Certified bond orders and charges of a seven-site cluster with 10 bonds in the Hubbard model

The seven sites have one orbital each, and the 10 bonds are 1–2–3–4, 1–3, 1–4, 2–4, 2–6, 2–7, 3–5 and 3–6. The Hamiltonian is H = −t Σ hᵢⱼ + U Σ nᵢ↑nᵢ↓, where hᵢⱼ = Σσ (c†ᵢσ cⱼσ + h.c.) hops along a bond. Here t = −1 and U = 3, so energies are in units of |t|.

Consider the lowest state of this finite lattice model with six electrons and total spin S = Sᶻ = 0, or the equal mixture if there are several. We bound its expectation values of 12 local operators X, such as h₁₂, n₁, n₅↑n₅↓ and S₁·S₄. A bond's order is ⟨hᵢⱼ⟩/2.

Bounds are rounded outwards (lower ones down, upper ones up, after a tiny safety margin that can shift even round values). Ratios and percentages come from the printed numbers.

The one-electron levels are −1.925, −1.618, −1, 0, 0.448, 0.618 and 3.477, so six free electrons close a shell below a gap of 1.000. Site by site, the frontier orbitals are (0.71, 0, 0, −0.71, 0, 0, 0) at −1 and (0, 0, 0, 0, 0.58, −0.58, 0.58) at 0. A Lanczos vector of spin 0 over 1225 determinants shows that the lowest singlet has ⟨H⟩ ≤ −5.7415, against −5.2529 for the best determinant found, a correlation energy of 0.4886. So that singlet's ⟨X⟩ lies between the least and greatest values over all moments that obey its ceiling on ⟨H⟩, make ⟨A†B⟩ a positive semidefinite matrix, and have ⟨A†Z⟩ = 0 for Z = Σnᵢ − 6 and the total Sᶻ and S⁺. They are also invariant under spin rotations and the four permutations of the sites that preserve H. A and B run over 1, cᵢσ, nᵢ, nᵢ↑nᵢ↓, cᵢ↑cᵢ↓ and the spins Sᵢ and the families below, together with adjoints, spin-rotated images and i ↔ j.

level | added | moments | ⟨H⟩ ≥ | room under the ceiling | room/correlation energy | seconds for all X
1 | nᵢ↓cᵢ↑ on the 7 sites | 102 | −6.4416 | 0.7001 | 143% | 1.0
2 | Sᶻᵢcⱼ↑ + S⁻ᵢcⱼ↓ on the 10 bonds; Sᶻᵢcₖ↑ + S⁻ᵢcₖ↓ on the 10 pairs i, k two bonds apart | 388 | −5.9168 | 0.1753 | 36% | 5.0
3 | c†ⱼ↓cᵢ↑cᵢ↓ on the 10 bonds; nᵢcⱼ↑ on the 10 bonds; c†ᵢσ cⱼσ′ and cᵢσ cⱼσ′ on the 10 bonds | 840 | −5.8154 | 0.0739 | 15% | 26
4 | stationarity conditions, ⟨[H, A†B]⟩ = 0, true of any eigenstate, for A and B of the form cᵢ↑ or nᵢ↓cᵢ↑ | 840 | −5.8105 | 0.0690 | 14% | 23

Each end of each interval on ⟨X⟩ has its own verified certificate.

X | free electrons | level 1 | level 2 | level 3 | level 4 | symmetry-averaged trial state
h₁₂ | −0.601 | [−0.84, −0.08] | [−0.68, −0.25] | [−0.629, −0.293] | [−0.587, −0.346] | −0.368
h₁₄ | −1.589 | [−1.85, 0.16] | [−1.67, −0.33] | [−1.571, −0.406] | [−1.454, −0.466] | −1.407
h₂₃ | −0.569 | [−1.23, 0.61] | [−0.85, 0.05] | [−0.710, −0.130] | [−0.541, −0.288] | −0.418
h₂₆ | −0.913 | [−1.28, −0.19] | [−1.09, −0.50] | [−1.007, −0.597] | [−0.937, −0.668] | −0.883
h₂₇ | −1.351 | [−1.75, −0.54] | [−1.55, −0.94] | [−1.489, −1.056] | [−1.412, −1.131] | −1.393
h₁₂ − h₁₄ | 0.988 | [−0.89, 1.66] | [−0.30, 1.35] | [−0.201, 1.235] | [−0.113, 1.094] | 1.039
n₁ | 1.205 | [0.55, 1.21] | [0.68, 1.13] | [0.710, 1.102] | [0.740, 1.077] | 1.066
n₆ | 0.474 | [0.13, 1.28] | [0.44, 1.05] | [0.513, 0.968] | [0.616, 0.905] | 0.658
n₁↑n₁↓ | 0.363 | [−0.01, 0.29] | [0.00, 0.23] | [0.007, 0.196] | [0.015, 0.167] | 0.156
n₅↑n₅↓ | 0.039 | [−0.001, 0.182] | [0.003, 0.105] | [0.0111, 0.0802] | [0.0296, 0.0546] | 0.0346
S₁·S₄ | −0.237 | [−0.73, 0.73] | [−0.61, 0.15] | [−0.561, 0.128] | [−0.524, 0.118] | −0.503
S₂·S₃ | −0.030 | [−0.65, 0.65] | [−0.17, 0.11] | [−0.097, 0.072] | [−0.078, 0.060] | −0.005

No level proves that ⟨h₁₂⟩ > ⟨h₁₄⟩ or that the interaction lowers ⟨S₁·S₄⟩, as in the trial state. Subtracting level 4's intervals of h₁₂ and h₁₄ would give [−0.121, 1.108], about the same as bounding the difference itself. Stationarity narrows the intervals by 7% for S₁·S₄ up to 64% for n₅↑n₅↓.

A worse trial state raises the ceiling. At level 3 the interval for h₁₄ then grows like this:

ceiling raised by | room | interval | width/√room
0 | 0.0739 | [−1.571, −0.406] | 4.3
0.07 | 0.1439 | [−1.702, −0.304] | 3.7
0.2 | 0.2739 | [−1.820, −0.165] | 3.2
1 | 1.0739 | [−1.996, 0.635] | 2.5

From the first row to the third, the width goes as the room to the power 0.27.